The magnetization curve of the spin-(½, 1, ½) Heisenberg double comb

Each cell n ∈ ℤ has spins aₙ, bₙ and cₙ of lengths ½, 1 and ½ (ħ = 1), and

H = H₀ − h Sᶻ_total, with H₀ = Σₙ [bₙ·bₙ₊₁ − aₙ·bₙ − bₙ·cₙ].

Bound M, the ground state's Sᶻ per cell, for h ≥ 0.

Bounds on energies, M and h are rounded outwards (lower ones down, upper ones up). Widths come from the printed bounds.

Let e(h) be the ground-state energy per cell. At h = 2, the translates of

K = b₁·b₂ − a₂·b₂ − b₁·c₁ − 2 aᶻ₂ − bᶻ₁ − bᶻ₂ − 2 cᶻ₁

add up to H. The lowest sectors of K begin at −2.807 for total Sᶻ = 0 (10 states), −4.307 for 1 (8), −(11 + √57)/4 ≈ −4.6375 for 2 (4) and −4 for 3 (1). So e(2) ≥ −4.638.

Below, L ≤ e comes in the same way from clusters of up to eight spins, with the best added operator that cancels between translates. These are separate certificates, which are not printed, and L(2) = −4.42 improves on the bound from K. A matrix-product state with ⟨H₀⟩ ≤ ε and magnetization m (both rounded safely) gives e ≤ U = ε − hm, rounded up. Reversing all spins shows that M ≥ 0 for h > 0. A ground state at h is a trial state at h′, so (h′ − h)M ≤ U(h) − L(h′), and the best h′ on each side gives the last column. A cluster certificate proves M = 2 for h > 3.237.

h | ε | m | U | L | proved M
0 | −2.2546 | 0 | −2.2546 | −2.337 | within ±0.51
0.25 | −2.1981 | 0.442 | −2.3086 | −2.381 | 0 to 0.95
0.5 | −2.0659 | 0.8031 | −2.4674 | −2.545 | 0.34 to 1.22
0.75 | −1.9283 | 1.0269 | −2.6984 | −2.786 | 0.63 to 1.37
1 | −1.8032 | 1.1712 | −2.9744 | −3.077 | 0.85 to 1.45
1.25 | −1.6823 | 1.2791 | −3.2811 | −3.403 | 0.99 to 1.52
1.5 | −1.556 | 1.371 | −3.6125 | −3.733 | 1.10 to 1.62
1.75 | −1.4184 | 1.4558 | −3.966 | −4.063 | 1.18 to 1.69
2 | −1.2673 | 1.5364 | −4.3401 | −4.42 | 1.26 to 1.73
2.25 | −1.1048 | 1.6129 | −4.7338 | −4.832 | 1.34 to 1.77
2.5 | −0.9329 | 1.6853 | −5.1461 | −5.248 | 1.45 to 1.81
2.75 | −0.7458 | 1.7566 | −5.5764 | −5.664 | 1.54 to 1.85
3 | −0.5147 | 1.8368 | −6.0251 | −6.08 | 1.60 to 1.90
3.25 | 0 | 2 | −6.5 | −6.5 | 2

The trial magnetization rises at every step of this grid until it saturates.

At h = 1.5, the rows 0.75 and 2 give (−2.786 + 3.6125)/0.75 ≤ M ≤ (−3.6125 + 4.42)/0.5. That interval depends on the cluster (a run of sites in the order a₁, b₁, c₁, a₂, …) as follows.

best of up to three clusters of each length, by the sum of both L | L(0.75) | L(2) | M(1.5) | width, as a part of saturation | time
b₁…b₂ | −3.159 | −4.638 | 0.60 to 2 | 70% | 0.1 s
a₁…b₂ | −3.125 | −4.628 | 0.65 to 2 | 68% | 0.2 s
a₁…c₂ | −3.097 | −4.619 | 0.68 to 2 | 66% | 0.2 s
b₁…b₃ | −2.805 | −4.424 | 1.07 to 1.63 | 28% | 1 s
first table (up to 8 spins) | −2.786 | −4.42 | 1.10 to 1.62 | 26% | 6 s

The rounded table can't prove an exactly flat plateau, but it limits how wide one can be. A state of magnetization M has ⟨H₀⟩ ≥ L + hM for every row of the first table. To be a ground state it must lie at or below every trial energy, which is possible only between the fields listed here for chosen values of M.

M | ⟨H₀⟩ ≥ | lowest h | highest h
0 | −2.337 | 0 | (−2.1981 + 2.337)/0.442 ≤ 0.32
1 | −2.036 | (−2.036 + 2.1981)/(1 − 0.442) ≥ 0.29 | (−1.6823 + 2.036)/(1.2791 − 1) ≤ 1.27